Choosing N-representability conditions beyond P, Q and G: 8 electrons in 7 orbitals of [HC≡C···H···SiH₃]⁻ with H1 1.06 Å from C2 and 2.75 Å from Si

The reacting complex [HC≡C···H···SiH₃]⁻, with H1 1.06 Å from C2 and 2.75 Å from Si, in a straight line. Its heavy atoms lie along y. Bond lengths in Å: C2–C3 1.19. We keep 8 electrons in 7 localized RHF/cc-pVDZ orbitals, and freeze the other 24. Filled in the mean field: 1 = σ(H1–C2), 2 = sp(Si), 3 = πx(C2–C3), 4 = πz(C2–C3). Empty: 5 = πx*(C2–C3), 6 = πz*(C2–C3), 7 = σ*(H1–C2).

H = Σ h_pq E_pq + ½ Σ (pq|rs)(E_pq E_rs − δ_qr E_ps), where E_pq = a_p†a_q + b_p†b_q, and a and b annihilate up and down electrons. Our bounds are for this finite model, defined by these rounded integrals, with h_pq = h_qp, (pq|rs) = (qp|rs) = (rs|pq) and all others zero. Repulsion integrals under 3 were replaced by their mean field. All energies are in millihartree.
h11 = −3185, h22 = −1496, h33 = −2615, h44 = −2615, h55 = −2375, h66 = −2375, h77 = −2117, h12 = 28, h17 = 230, h27 = −213, h35 = −259, h46 = −259
(11|11) = 716, (11|22) = 222, (11|33) = 373, (11|44) = 373, (11|55) = 429, (11|66) = 429, (11|77) = 654, (22|22) = 400, (22|33) = 146, (22|44) = 146, (22|55) = 153, (22|66) = 153, (22|77) = 255, (33|33) = 476, (33|44) = 437, (33|55) = 481, (33|66) = 447, (33|77) = 343, (44|44) = 476, (44|55) = 447, (44|66) = 481, (44|77) = 343, (55|55) = 518, (55|66) = 477, (55|77) = 391, (66|66) = 518, (66|77) = 391, (77|77) = 669
(12|12) = 4, (13|13) = 18, (14|14) = 18, (15|15) = 38, (16|16) = 38, (17|17) = 149, (27|27) = 19, (34|34) = 20, (35|35) = 133, (36|36) = 13, (37|37) = 10, (45|45) = 13, (46|46) = 133, (47|47) = 10, (56|56) = 20, (57|57) = 21, (67|67) = 21
(11|12) = −15, (11|17) = −23, (11|27) = 65, (11|35) = 125, (11|46) = 125, (22|12) = 8, (22|17) = 35, (22|27) = −25, (22|35) = 25, (22|46) = 25, (33|12) = −14, (33|17) = −75, (33|27) = 32, (33|35) = −6, (33|46) = −5, (44|12) = −14, (44|17) = −75, (44|27) = 32, (44|35) = −5, (44|46) = −6, (55|12) = −17, (55|17) = −91, (55|27) = 38, (55|35) = 9, (55|46) = 8, (66|12) = −17, (66|17) = −91, (66|27) = 38, (66|35) = 8, (66|46) = 9, (77|12) = −4, (77|17) = 31, (77|27) = 64, (77|35) = 114, (77|46) = 114
(12|17) = 20, (12|35) = −6, (12|46) = −6, (13|15) = 24, (13|37) = −12, (13|57) = −17, (14|16) = 24, (14|47) = −12, (14|67) = −17, (15|25) = −4, (15|37) = −16, (15|57) = −25, (16|26) = −4, (16|47) = −16, (16|67) = −25, (17|35) = −34, (17|46) = −34, (25|57) = 3, (26|67) = 3, (27|35) = 13, (27|46) = 13, (34|56) = 17, (35|46) = 106, (36|45) = 13, (37|57) = 14, (47|67) = 14

How cheaply can we bound the energy E of the lowest singlet to within 1? The variational 2-RDM (two-electron reduced density matrix) lower bound, or bootstrap, is a semidefinite program. Its unknowns are the one- and two-body moments (expectation values), and it minimizes ⟨H⟩ under conditions that the true state meets. The moments that it finds, the minimizer, need not be those of any state. They can be taken real, and averaged over spin rotations and the changes of orbitals' signs that leave H unchanged. We start with the sum rules ⟨N⟩ = 8, ⟨E_pq N⟩ = 8⟨E_pq⟩ and ⟨S²⟩ = 0, and with ⟨O†O⟩ ≥ 0 for every O that removes two electrons (the P condition), adds two (Q) or moves one (G). At each step we try further conditions, going on to larger ones, up to a limit, if none gains much. We shortlist them by their results, and from that list keep the cheapest that meets the target, or else the cheapest that gains at least half as much as the best.

For orbital 1, say, α1 = a1†a1, β1 = b1†b1, α1′ = 1 − α1, n1 = E11, m1 = 2 − n1, S1 is its spin, and z1, s1 and d1 project on zero, single and double occupation. A configuration lists the number of electrons in each orbital. The upper bound comes from a truncated configuration-interaction (CI) trial state, here multireference CISD (up to two electrons moved from 2222000 or 2211110), at −11166.81. Its main configurations, with their weights rounded down, are 2222000 93.7%, 2211110 2.0%, 2202200 1.5%, 2220020 1.5%, 0222002 0.49%, 2200220 0.12%. We build several such states with the help of full CI, which is affordable here, and pick one with a small error. Full CI also guides the search, by showing how much is left to gain. Numbers are computed in floating point unless they are called proved. Proved bounds are rounded outwards. Unproved energies and gains can be off by 1 in their last digit, as we round them so that they add up. Working uses the printed numbers, an expectation value given without working uses the unrounded moments, and a 0 may be a small number rounded.

Step 1. P, Q and G give −11173.70, which leaves a gap of 6.89. We show a few of the moments, rounded, in units of 10⁻⁴. We mostly pick ones that differ a lot from the trial state's, or that a test below depends on.
moment | meaning | trial state | minimizer
z1 | σ(H1–C2) empty | 59 | 90
m1m3 | holes in σ(H1–C2) times holes in πx(C2–C3) | 18 | 122
m1m4 | holes in σ(H1–C2) times holes in πz(C2–C3) | 18 | 122
S1·S4 | spin correlation of σ(H1–C2) and πz(C2–C3) | −10 | −8
E71² | a pair from σ(H1–C2) to σ*(H1–C2) | −1402 | −1662
E31E75 | electrons from σ(H1–C2) to πx(C2–C3) and from πx*(C2–C3) to σ*(H1–C2) | 183 | 266
E53E64 | electrons from πx(C2–C3) to πx*(C2–C3) and from πz(C2–C3) to πz*(C2–C3) | −2771 | −3048
Against the trial state, the minimizer changes the terms of H that move no electrons by +10.4. Among the others, it saves most on moving two electrons from πx(C2–C3) and πz(C2–C3) to πx*(C2–C3) and πz*(C2–C3) (−5.8), then a pair from σ(H1–C2) to σ*(H1–C2) (−3.9), then a pair from πx(C2–C3) to πx*(C2–C3) (−2.7).
With K = n5 + n6 + n7 electrons excited, ⟨K(K − 1)⟩/⟨K⟩ would be 1 for double excitations alone. It is 1.10 in the trial state and 1.38 in the minimizer, whose excitations come in larger bunches.

Erdahl's T1 condition is ⟨O†O + OO†⟩ ≥ 0 for any sum O of products of three annihilators. The three-body terms cancel. T2 is like T1, but for products of a creator followed by two annihilators. The negative eigenvalues of the whole T1 matrix, over spin orbitals, add up to −900 in those units, with most weight on products of the orbitals 157 (11%), 167 (11%), 345 (6%) and 346 (6%). Those of T2 add up to −4249, led by 3†17 (4%), 4†17 (4%), 1†17 (3%) and 7†17 (3%).

To find the numbered tests, we scan thousands of simple inequalities at the minimizer, and pick a few that it breaks, favouring short ones with a large estimated gain. For contrast, we sometimes add one that it meets.

(1) W = 3 S1·S3 + 2 S1·S4 vanishes unless σ(H1–C2) has an unpaired electron. If only orbital 3 has one too, W ≥ −9/4, and if only 4 has, W ≥ −3/2. If both have, W is 5/4 in the quartet and −5/4 ± ½√7 in the doublets. So, rounding down, W ≥ −(21/8) s1.
⟨(21/8) s1 + 3 S1·S3 + 2 S1·S4⟩ = (21/8)(4) + 3(−8) + 2(−8) = −29.5, which is impossible. The trial state gives 22.8.

(2) This tests the amplitude for moving two electrons from σ(H1–C2) and πx*(C2–C3) to πx(C2–C3) and σ*(H1–C2) with the T2 operators u = b1†a1a7, v = b3†a1a5 and w = b4†a1a6, writing (u,v) for ⟨u†v + vu†⟩.
(u,u) = ⟨α1β1′α7 + α1′β1α7′⟩ = ⟨α1′ − α1′β1′ − α1′α7 + β1′α7⟩ = 92 − 90 − 84 + 83 = 1
(v,v) = ⟨α1β3′α5 + α1′β3α5′⟩ = ⟨α1′ − α1′β3′ − α1′α5 + β3′α5⟩ = 92 − 33 − 34 + 208 = 233
(w,w) = ⟨α1β4′α6 + α1′β4α6′⟩ = ⟨α1′ − α1′β4′ − α1′α6 + β4′α6⟩ = 92 − 33 − 34 + 208 = 233
(u,v) = ⟨−a7†b3†b1a5⟩ = −61
(u,w) = ⟨−a7†b4†b1a6⟩ = −61
(v,w) = ⟨−a6†b3†b4a5⟩ = 87
For O = 7u + v + w, (O,O) = 49(1) + 233 + 233 + 14(−61) + 14(−61) + 2(87) = −1019, which is impossible. The trial state gives 121.

Braces limit O to some orbitals. Three sets in braces give the orbitals for each of O's three factors. Doublet or quartet limits O to that spin. We can ask that a few orbitals have a positive reduced density matrix, with only the electron numbers and spins that the other orbitals can complete. Its higher moments are new unknowns, shared with any other condition on those orbitals.
A condition's cost is its number of Lagrange multipliers: one for an equation or inequality, and r(r + 1)/2 for each spin block with r rows, which makes 3724 for P, Q and G. Its least eigenvalue is that of its matrix at the current minimizer, in the moments' units, with a row for each distinct product of operators. Its gain is the rise in the bound when we add it and solve again. A density matrix has a row for each allowed state. Higher moments are chosen to make the least eigenvalue as large as possible, even where kept conditions share them.
To search for good orbitals for a type of condition, we estimate the gains of many choices, solve with up to three of the most promising, and list the best. Other candidates may just take the orbitals of a numbered test. In all we solve with 15 conditions, and list 7.
condition | cost | least eigenvalue | gain
(2) alone | 1 | – | 0.95
density matrix of {1,2,7} | 105 | −0.35 | 0.26
(1) for every choice of orbitals | 210 | – | 0.05
T2 on {1,3,4}†{1}{5,6,7} | 216 | −20 | 1.01
T1 on {1,5,6,7} | 220 | −12 | 0.51
quartet T2 on {1,3,5,7} | 300 | −22 | 0.79
T2 on {1,5,6} | 423 | −8.4 | 0.05
We keep (2) alone, and the gap falls to 5.94.

Step 2. The unit is now 10⁻⁵.
moment | meaning | trial state | minimizer
m1n5 | holes in σ(H1–C2) times electrons in πx*(C2–C3) | 347 | 1663
m1n7 | holes in σ(H1–C2) times electrons in σ*(H1–C2) | 2313 | 3034
m2n7 | holes in sp(Si) times electrons in σ*(H1–C2) | 72 | 414
S5·S6 | spin correlation of πx*(C2–C3) and πz*(C2–C3) | −662 | −1162
E53E64 | electrons from πx(C2–C3) to πx*(C2–C3) and from πz(C2–C3) to πz*(C2–C3) | −27711 | −29999
⟨K(K − 1)⟩/⟨K⟩ is 1.44, against 1.10 in the trial state.

The negative eigenvalues of T1 add up to −8260, led by 157 (11%), 167 (11%), 345 (9%) and 346 (9%). Those of T2 add up to −43792, led by 3†17 (3%), 4†17 (3%), 5†46 (3%) and 6†35 (3%).

(3) X = α1′ + α2′ − α7 takes integer values, so X(X − 1) ≥ 0.
⟨½X(X − 1)⟩ = ⟨α7 + α1′α2′ − α1′α7 − α2′α7⟩ = 784 + 22 − 758 − 126 = −78, which is impossible. The trial state gives 59. Mixing in 78/137 ≈ 57% of the trial state would repair it, so alone it can close at most that much of the gap.

(4) Let T = S1 + S2 + S4, the spin of σ(H1–C2), sp(Si) and πz(C2–C3), and X = s4 − s1 − s2. If just 4 is singly occupied, X = 1 and a spin is left over, so T² ≥ ¾. Otherwise X ≤ 0. So T² ≥ ¾X.
⟨T² − ¾X⟩ = ⟨(3/2) s1 + (3/2) s2 + 2 S1·S2 + 2 S1·S4 + 2 S2·S4⟩ = (3/2)(300) + (3/2)(191) + 2(−71) + 2(−245) + 2(3) = 110.5, so it holds. The trial state gives 271.

(5) X = m1 + m2 − n7, or 4 less the electrons in σ(H1–C2), sp(Si) and σ*(H1–C2), takes integer values, so X² ≥ X.
⟨X⟩ = ⟨m1 + m2 − n7⟩ = 1871 + 277 − 1568 = 580
⟨X²⟩ = ⟨m1 + m2 + n7 + 2 z1 + 2 z2 + 2 d7 + 2 m1m2 − 2 m1n7 − 2 m2n7⟩ = 1871 + 277 + 1568 + 2(785) + 2(43) + 2(703) + 2(182) − 2(3034) − 2(414) = 246
⟨½X(X − 1)⟩ = ½(246) − ½(580) = −167, which is impossible. The trial state gives 95. So alone it can close at most 167/262 ≈ 64% of the gap.

T2′ extends T2 by letting each of its two squares add its own single annihilators, on any of the same orbitals, to O.
We solve with 26 conditions, and list 12.
condition | cost | least eigenvalue | gain
(3) alone | 1 | – | 0.12
(5) alone | 1 | – | 0.13
quartet T2 on {3,5,6} | 45 | −139 | 0.04
(4) for every choice of orbitals | 105 | – | 0.00
density matrix of {1,2,7} | 105 | −5.1 | 0.44
T1 on {1,5,6,7} | 220 | −194 | 0.67
density matrices of {1,2,7}, {1,3,5} and {1,4,6} | 315 | −13 | 0.65
T2 on {3,5,6} | 423 | −199 | 0.05
T2′ on {1,2,7} | 606 | −39 | 0.20
T1 on {1,2,3,6,7} | 875 | −209 | 1.16
T2 on {3,4,5,6}†{5,6}{3,4,6} | 1200 | −432 | 0.50
quartet T2 on {1,3,5,6,7} | 1275 | −263 | 0.40
The last addition has raised the gain of the density matrix of {1,2,7} from 0.26 to 0.44. We keep T1 on {1,5,6,7}, and the gap falls to 5.27.

Step 3. The unit is now 10⁻⁴.
moment | meaning | trial state | minimizer
n5 | electrons in πx*(C2–C3) | 573 | 665
m1n7 | holes in σ(H1–C2) times electrons in σ*(H1–C2) | 231 | 269
m2n7 | holes in sp(Si) times electrons in σ*(H1–C2) | 7 | 62
S5·S6 | spin correlation of πx*(C2–C3) and πz*(C2–C3) | −66 | −126
E53E64 | electrons from πx(C2–C3) to πx*(C2–C3) and from πz(C2–C3) to πz*(C2–C3) | −2771 | −2981
⟨K(K − 1)⟩/⟨K⟩ is 1.37, against 1.10 in the trial state.

The negative eigenvalues of T1 add up to −738, led by 127 (14%), 345 (7%), 346 (7%) and 356 (7%). Those of T2 add up to −3860, led by 5†35 (2%), 6†46 (2%), 3†35 (2%) and 4†46 (2%).

(6) X = α1′ + α2′ + β2′ − α7 takes integer values, so X(X − 1) ≥ 0.
⟨½X(X − 1)⟩ = ⟨α7 + α1′α2′ + α1′β2′ − α1′α7 + α2′β2′ − α2′α7 − β2′α7⟩ = 73 + 0 + 7 − 67 + 6 − 18 − 13 = −12, which is impossible. The trial state gives 6.2. So alone it can close at most 12/18.2 ≈ 66% of the gap.

(7) This tests the spins and occupations of σ(H1–C2), sp(Si) and σ*(H1–C2) with the T1 operators u = a1a2b7 and v = a1b2a7.
(u,u) = ⟨α1α2β7 + α1′α2′β7′⟩ = ⟨β7 + α1′α2′ − α1′β7 − α2′β7⟩ = 73 + 0 − 67 − 13 = −7, which is already impossible
(v,v) = ⟨α1β2α7 + α1′β2′α7′⟩ = ⟨α7 + α1′β2′ − α1′α7 − β2′α7⟩ = 73 + 7 − 67 − 13 = 0
(u,v) = ⟨−a2†b7†b2a7⟩ = −6
For O = u + v, (O,O) = −7 + 0 + 2(−6) = −19, which is impossible. The trial state gives 13.9.

We solve with 28 conditions, and list 12. From a long list like this one we also drop some at random, but never the best of all.
condition | cost | least eigenvalue | gain
(6) alone | 1 | – | 0.14
(7) with any coefficients | 3 | −10 | 0.17
(7) for every choice of orbitals | 105 | – | 0.15
(6) for every choice of orbitals | 105 | – | 0.14
density matrix of {1,2,7} | 105 | −0.94 | 0.32
quartet T2 on {3,4,5,6} | 300 | −22 | 0.29
density matrices of {1,2,7}, {1,3,5}, {1,4,6} and {4,6,7} | 420 | −0.94 | 0.45
T2 on {4,5,6} | 423 | −16 | 0.04
T1 on {1,2,3,4,7} | 875 | −18 | 0.59
T1 on {1,2,3,6,7} | 875 | −19 | 0.58
T1 on {1,3,4,5,6,7} | 2695 | −34 | 1.63
T2′ on {3,4,5,6} | 2928 | −46 | 0.68
We keep T1 on {1,3,4,5,6,7}, and the gap falls to 3.64.

Step 4.
moment | meaning | trial state | minimizer
n5 | electrons in πx*(C2–C3) | 573 | 637
n6 | electrons in πz*(C2–C3) | 573 | 637
m1n7 | holes in σ(H1–C2) times electrons in σ*(H1–C2) | 231 | 257
m2n7 | holes in sp(Si) times electrons in σ*(H1–C2) | 7 | 45
E53E64 | electrons from πx(C2–C3) to πx*(C2–C3) and from πz(C2–C3) to πz*(C2–C3) | −2771 | −2974
Against the trial state, the minimizer changes the terms of H that move no electrons by +6.6. Among the others, it saves most on moving two electrons from πx(C2–C3) and πz(C2–C3) to πx*(C2–C3) and πz*(C2–C3) (−4.0), then a pair from πx(C2–C3) to πx*(C2–C3) (−1.7), then a pair from πz(C2–C3) to πz*(C2–C3) (−1.7).

The negative eigenvalues of T1 add up to −198, led by 127 (17%), 137 (8%), 147 (8%) and 117 (6%). Those of T2 add up to −1298, led by 5†17 (4%), 6†17 (4%), 2†34 (4%) and 7†17 (3%).

(8) This tests the amplitude for moving a pair from σ(H1–C2) to πx(C2–C3) with the T1 operators u = b1a2a7, v = a1b1a7, w = a3b3a7 and x = a4b4a7.
(u,u) = ⟨β1α2α7 + β1′α2′α7′⟩ = ⟨α7 + β1′α2′ − β1′α7 − α2′α7⟩ = 74 + 5 − 64 − 14 = 1
(v,v) = ⟨α1β1α7 + α1′β1′α7′⟩ = ⟨α7 + α1′β1′ − α1′α7 − β1′α7⟩ = 74 + 65 − 65 − 64 = 10
(w,w) = ⟨α3β3α7 + α3′β3′α7′⟩ = ⟨α7 + α3′β3′ − α3′α7 − β3′α7⟩ = 74 + 181 − 8 − 10 = 237
(x,x) = ⟨α4β4α7 + α4′β4′α7′⟩ = ⟨α7 + α4′β4′ − α4′α7 − β4′α7⟩ = 74 + 181 − 8 − 10 = 237
(u,v) = ⟨a2†a1β1′ − a2†a1α7⟩ = 6 − 8 = −2
(u,w) = ⟨−a3†b3†b1a2⟩ = 20
(u,x) = ⟨−a4†b4†b1a2⟩ = 20
(v,w) = ⟨a3†b3†b1a1⟩ = 34
(v,x) = ⟨a4†b4†b1a1⟩ = 34
(w,x) = ⟨a4†b4†b3a3⟩ = 38
For O = 6u + 4v − w − x, (O,O) = 36(1) + 16(10) + 237 + 237 + 48(−2) − 12(20) − 12(20) − 8(34) − 8(34) + 2(38) = −374, which is impossible. The trial state gives 315. So alone it can close at most 374/689 ≈ 54% of the gap.

We solve with 14 conditions, and list 8.
condition | cost | least eigenvalue | gain
(8) alone | 1 | – | 0.12
T1 on {7}{1,3,4}{1,2,3,4} | 141 | −8.3 | 0.17
quartet T2 on {1,2,3,7} | 300 | −1.9 | 0.00
T1 on {7}{1,2,3,4,5,6}{1,2,3,4,5,6,7} | 1023 | −12 | 0.65
density matrices of {1,2,3,7} and {1,2,5,7} | 1804 | −0.23 | 0.24
T2′ on {1,2,3,7} | 2928 | −4.0 | 0.08
all of T1 | 6958 | −14 | 0.82
T2′ on {1,2,4,6,7}†{1,4,6}{1,2,4,7} | 7140 | −14 | 0.27
We keep T1 on {7}{1,2,3,4,5,6}{1,2,3,4,5,6,7}, and the gap falls to 2.99.

Step 5.
moment | meaning | trial state | minimizer
m3 | holes in πx(C2–C3) | 564 | 616
n5 | electrons in πx*(C2–C3) | 573 | 630
n6 | electrons in πz*(C2–C3) | 573 | 630
E53² | a pair from πx(C2–C3) to πx*(C2–C3) | −2488 | −2626
E53E64 | electrons from πx(C2–C3) to πx*(C2–C3) and from πz(C2–C3) to πz*(C2–C3) | −2771 | −2964

The negative eigenvalues of T1 add up to −38, led by 277 (12%), 137 (9%), 147 (9%) and 127 (5%). Those of T2 add up to −466, led by 1†17 (4%), 5†35 (4%), 6†46 (4%) and 3†35 (3%).

We solve with 11 conditions, and list 7.
condition | cost | least eigenvalue | gain
density matrices of {1,4,6,7} and {3,4,5,6} | 1804 | −0.21 | 0.54
T2 on {1,3,5,7} | 2380 | −2.9 | 0.01
quartet T2 on {1,3,4,5,6,7} | 4095 | −3.3 | 0.16
all of T1 | 6958 | −3.7 | 0.17
T2′ on {3,4,5,6,7} | 10455 | −2.9 | 0.16
quartet T2 | 10878 | −5.7 | 0.30
T2′ on {1,2,3,4,5,6,7}†{3,4}{1,2,3,4,5,6,7} | 19656 | −4.4 | 0.69
We keep the density matrices of {1,4,6,7} and {3,4,5,6}, and the gap falls to 2.45.

Step 6.
moment | meaning | trial state | minimizer
m4 | holes in πz(C2–C3) | 564 | 595
n5 | electrons in πx*(C2–C3) | 573 | 604
n6 | electrons in πz*(C2–C3) | 573 | 604
E64² | a pair from πz(C2–C3) to πz*(C2–C3) | −2488 | −2579
E53E64 | electrons from πx(C2–C3) to πx*(C2–C3) and from πz(C2–C3) to πz*(C2–C3) | −2771 | −2843

The negative eigenvalues of T1 add up to −33, led by 137 (13%), 277 (12%), 147 (8%) and 355 (8%). Those of T2 add up to −393, led by 5†35 (4%), 1†17 (4%), 5†17 (4%) and 1†27 (3%).

(9) The spin of πx*(C2–C3) can couple to σ(H1–C2) only while that holds one electron, and S1·S5 is −¾ in a singlet and ¼ in a triplet. So S1·S5 ≤ ¼ s1.
⟨¼ s1 − S1·S5⟩ = ¼(29) − 5 = 2.25, so it holds. The trial state gives 5.7.

condition | cost | least eigenvalue | gain
all of T1 | 6958 | −3.2 | 0.17
quartet T2 | 10878 | −3.3 | 0.22
T2′ on {1,2,3,4,5,6,7}†{3,4}{1,2,3,4,5,6,7} | 19656 | −2.8 | 0.42
We keep quartet T2, and the gap falls to 2.23.

Step 7.
moment | meaning | trial state | minimizer
n5 | electrons in πx*(C2–C3) | 573 | 596
n6 | electrons in πz*(C2–C3) | 573 | 598
n7 | electrons in σ*(H1–C2) | 135 | 155
E64² | a pair from πz(C2–C3) to πz*(C2–C3) | −2488 | −2563
E53E64 | electrons from πx(C2–C3) to πx*(C2–C3) and from πz(C2–C3) to πz*(C2–C3) | −2771 | −2841
Against the trial state, the minimizer changes the terms of H that move no electrons by +4.03. Among the others, it saves most on moving two electrons from πx(C2–C3) and πz(C2–C3) to πx*(C2–C3) and πz*(C2–C3) (−1.36), then a pair from πz(C2–C3) to πz*(C2–C3) (−0.99), then a pair from σ(H1–C2) to σ*(H1–C2) (−0.98).

The negative eigenvalues of T2 add up to −139, led by 5†35 (7%), 6†46 (7%), 3†35 (4%) and 4†46 (4%).

We solve with 5 conditions, and list 4.
condition | cost | least eigenvalue | gain
density matrices of {1,2,3}, {1,2,4}, {1,2,5} and {1,2,6} | 420 | 0.01 | 0.00
density matrix of {1,3,5,7} | 902 | −0.08 | 0.13
T2′ on {1,2,3,4,5,6,7}†{3,4}{1,2,3,4,5,6,7} | 19656 | −2.7 | 0.40
T2 on {1,3,4,5,6,7} | 27531 | −5.5 | 0.27
We keep T2′ on {1,2,3,4,5,6,7}†{3,4}{1,2,3,4,5,6,7}, and the gap falls to 1.83.

Step 8.
moment | meaning | trial state | minimizer
m4 | holes in πz(C2–C3) | 564 | 593
n5 | electrons in πx*(C2–C3) | 573 | 601
n6 | electrons in πz*(C2–C3) | 573 | 603
E53² | a pair from πx(C2–C3) to πx*(C2–C3) | −2488 | −2562
E64² | a pair from πz(C2–C3) to πz*(C2–C3) | −2488 | −2569

We solve with 3 conditions, and list 2.
condition | cost | least eigenvalue | gain
density matrices of {1,2,3}, {1,2,4}, {1,2,5} and {1,2,6} | 420 | 0.01 | 0.00
density matrix of {1,3,5,7} | 902 | −0.11 | 0.17
We keep the density matrix of {1,3,5,7}, and the gap falls to 1.66.

We stop here, at our limit of eight steps.

These eight additions cost 37179, and fall short of the target. Leaving out each addition in turn would lose 0.00, 0.00, 0.02, 0.16, 0.30, 0.11, 0.44 and 0.17. For comparison, P, Q and G would leave 2.85 with all of T1 at a cost of 6958, or 1.30 with all of T2′ at a cost of 74781.

For the conditions that we kept, the Lagrange multipliers write H as a constant plus terms with nonnegative expectation values (a sum-of-squares certificate, too long to print). Rounding them and the trial state, checking in exact arithmetic and rounding the result outwards proves −11168.47 ≤ E ≤ −11166.81.
Evaluating the certificate in the trial state shows where the remaining gap is, rounded so as to add up: 0.11 in P, 0.14 in Q, 0.50 in G, 0.03 in T1 on {1,3,4,5,6,7}, 0.07 in T1 on {7}{1,2,3,4,5,6}{1,2,3,4,5,6,7}, 0.20 in the density matrices of {1,4,6,7} and {3,4,5,6}, 0.21 in quartet T2, 0.32 in T2′ on {1,2,3,4,5,6,7}†{3,4}{1,2,3,4,5,6,7} and 0.08 in the density matrix of {1,3,5,7}. The other conditions have under 0.01 each. Full CI gives −11167.52, so 0.71 of the gap is the trial state's own error.